Counting the bound states of the well 1/(1 + r)⁴

In the continuum in three dimensions, H = −∇² + V(r) (ħ = 1, mass ½), with V(r) = −1200/(1 + r)⁴. For E = 0, −70 and −200, limit the number N(ℓ) of levels below E with angular momentum ℓ, and the total Σ(2ℓ + 1)N(ℓ).

Limits and their constants are rounded outwards to the digits shown (lower ones down, upper ones up), before being turned into whole counts; bounds on q may have an extra margin. The tables' limits and the percentages come from the printed numbers.

In t = ln r, N(ℓ) counts the levels of −d²/dt² − q below −λ², where λ = ℓ + ½ and q = r²(E − V). At E = 0, q = 1200r²/(1 + r)⁴, which peaks at r ≈ 1.0. As q ≤ 75.01 ≤ 9.5², only ℓ ≤ 8 can count (Hardy). Each nodal interval needs its own share of ∫q₊^p dt, where q₊ = max(q, 0) (Bargmann for p = 1, otherwise Glaser–Martin–Grosse–Thirring):
∫q₊ dt = 200, times 1/2, gives N ≤ 100.0/λ
∫q₊² dt = 72000/7 ≈ 10286, times 3/16, gives N ≤ 1929/λ³
∫q₊⁴ dt = 5760000000/143 ≈ 4.0280×10⁷, times 945/8192, gives N ≤ 4647000/λ⁷
∫√q₊ dt = 20√3 ≈ 34.641, times 2/π, gives N ≤ 22.06, as V is monotonic (Calogero–Cohn)
Solvable wells in t, with y ∝ r^b, give both limits. Pöschl and Teller's c + Ay/(1 + y)² has ⌈(√(A + b²/4) − 2√(λ² − c))/b − ½⌉ levels. A negative count means none. Interval arithmetic proves:
(a) Aimed at ℓ = 6, y = r^(5/4) allows q ≥ −18.26 + 372y/(1 + y)², so N ≥ ⌈14.937 − 8√(λ² + 18.26)/5⌉.
(b) Aimed at ℓ = 0, y = r^(3/2) allows q ≥ −0.88 + 300y/(1 + y)², so N ≥ ⌈11.057 − 4√(λ² + 0.88)/3⌉.
(c) Aimed at ℓ = 0, y = r^(3/2) allows q ≤ 312y/(1 + y)², so N ≤ ⌈11.287 − 4λ/3⌉.
The table has the three integral limits that depend on λ, which are to be rounded down, and the lettered ones, which are to be rounded up. Then come the range that all the limits prove, Calogero and Cohn's included, and the true N from a validated node count.
ℓ | p=1 | p=2 | p=4 | (a) | (b) | (c) | proved | N
0 | 200 | 15500 | 595000000 | 8.05 | 9.63 | 10.63 | 10–11 | 11
1 | 66.7 | 572 | 272000 | 7.69 | 8.69 | 9.29 | 9–10 | 9
2 | 40.0 | 124 | 7620 | 7.01 | 7.49 | 7.96 | 8 | 8
3 | 28.6 | 44.992 | 723 | 6.09 | 6.22 | 6.63 | 7 | 7
4 | 22.3 | 21.2 | 125 | 5.007 | 4.92 | 5.29 | 6 | 6
5 | 18.2 | 11.6 | 30.6 | 3.79 | 3.61 | 3.96 | 4 | 4
6 | 15.4 | 7.03 | 9.48 | 2.49 | 2.30 | 2.63 | 3 | 3
7 | 13.4 | 4.58 | 3.49 | 1.12 | 0.97 | 1.29 | 2 | 2
8 | 11.8 | 3.15 | 1.45 | −0.29 | −0.35 | −0.04 | 0 | 0
The total, 294, is bracketed by 10 + 27 + 40 + 49 + 54 + 44 + 39 + 30 = 293 and 11 + 30 + 40 + 49 + 54 + 44 + 39 + 30 = 297. For ℓ ≤ 8, Bargmann alone allows 1767, and all the integrals 815. Numerically, as λ rises from ½, N drops at λ ≈ 0.5246, 1.4173, 2.2638, 3.0785, 3.8694, 4.6416, 5.3983, 6.1421, 6.8748, 7.5978 and 8.3122. These have Σλ ≈ 50.1204 and Σλ³ ≈ 1928.56, which are 50% and 99.98% of their Lieb–Thirring limits, 100.0 and 1929.

At E = −70, q = 1200r²/(1 + r)⁴ − 70r², which peaks at r ≈ 0.52 and vanishes at 1.03. As q ≤ 41.87 ≤ 6.5², only ℓ ≤ 5 can count. The integrals are about 65.087, 1919.4, 2384300 and 14.582, so N ≤ 32.55/λ, 359.9/λ³, 275100/λ⁷ and 9.29.
Morse's c + A(2y − y²) has ⌈(√A − √(λ² − c))/|b| − ½⌉ levels.
(a) Aimed at ℓ = 4, y = r/0.52 allows q ≥ −15.31 + 57(2y − y²), so N ≥ ⌈7.049 − √(λ² + 15.31)⌉.
(b) Aimed at ℓ = 0, y = (r/0.56)^(5/4) allows q ≥ −1.88 + 42(2y − y²), so N ≥ ⌈4.684 − 4√(λ² + 1.88)/5⌉.
(c) Aimed at ℓ = 4, y = (r/0.47)³ allows q ≤ 11.17 + 140y/(1 + y)², so N ≤ ⌈3.476 − 2√(λ² − 11.17)/3⌉ for λ² > 11.17.
(d) Aimed at ℓ = 0, y = (r/0.43)² allows q ≤ 0.02 + 184y/(1 + y)², so N ≤ ⌈6.301 − √(λ² − 0.02)⌉.
ℓ | p=1 | p=2 | p=4 | (a) | (b) | (c) | (d) | proved | N
0 | 65.1 | 2880 | 35300000 | 3.10 | 3.51 | none | 5.83 | 4–6 | 4
1 | 21.7 | 107 | 16200 | 2.85 | 3.05 | none | 4.81 | 4–5 | 4
2 | 13.1 | 23.1 | 451 | 2.40 | 2.40 | none | 3.81 | 3–4 | 3
3 | 9.30 | 8.40 | 42.8 | 1.79 | 1.67 | 2.79 | 2.81 | 2–3 | 2
4 | 7.24 | 3.95 | 7.37 | 1.08 | 0.92 | 1.47 | 1.81 | 2 | 2
5 | 5.92 | 2.17 | 1.81 | 0.29 | 0.14 | 0.57 | 0.81 | 1 | 1
The total, 74, is bracketed by 4 + 12 + 15 + 14 + 18 + 11 = 74 and 6 + 15 + 20 + 21 + 18 + 11 = 91.

At E = −200, q = 200r²(6/(1 + r)⁴ − 1), which peaks at r ≈ 0.32 and vanishes at 0.565. As q ≤ 20 ≤ 4.5², only ℓ ≤ 3 can count. The integrals are about 27.458, 380.70, 106850 and 9.1022, so N ≤ 13.73/λ, 71.39/λ³, 12330/λ⁷ and 5.80.
(a) Aimed at ℓ = 2, y = (r/0.32)^(5/4) allows q ≥ −3.45 + 23(2y − y²), so N ≥ ⌈3.336 − 4√(λ² + 3.45)/5⌉.
(b) Aimed at ℓ = 0, y = (r/0.34)^(3/2) allows q ≥ −0.21 + 19(2y − y²), so N ≥ ⌈2.405 − 2√(λ² + 0.21)/3⌉.
(c) Aimed at ℓ = 2, y = (r/0.28)³ allows q ≤ 2.87 + 80y/(1 + y)², so N ≤ ⌈2.524 − 2√(λ² − 2.87)/3⌉ for λ² > 2.87.
(d) Aimed at ℓ = 0, y = r/0.32 allows q ≤ 0.01 + 20(2y − y²), so N ≤ ⌈3.973 − √(λ² − 0.01)⌉.
ℓ | p=1 | p=2 | p=4 | (a) | (b) | (c) | (d) | proved | N
0 | 27.5 | 572 | 1580000 | 1.79 | 1.95 | none | 3.49 | 2–4 | 3
1 | 9.16 | 21.2 | 722 | 1.42 | 1.35 | none | 2.48 | 2–3 | 2
2 | 5.50 | 4.57 | 20.3 | 0.84 | 0.71 | 1.30 | 1.48 | 1–2 | 1
3 | 3.93 | 1.67 | 1.92 | 0.16 | 0.05 | 0.49 | 0.48 | 1 | 1
The total, 21, is bracketed by 2 + 6 + 5 + 7 = 20 and 4 + 9 + 10 + 7 = 30.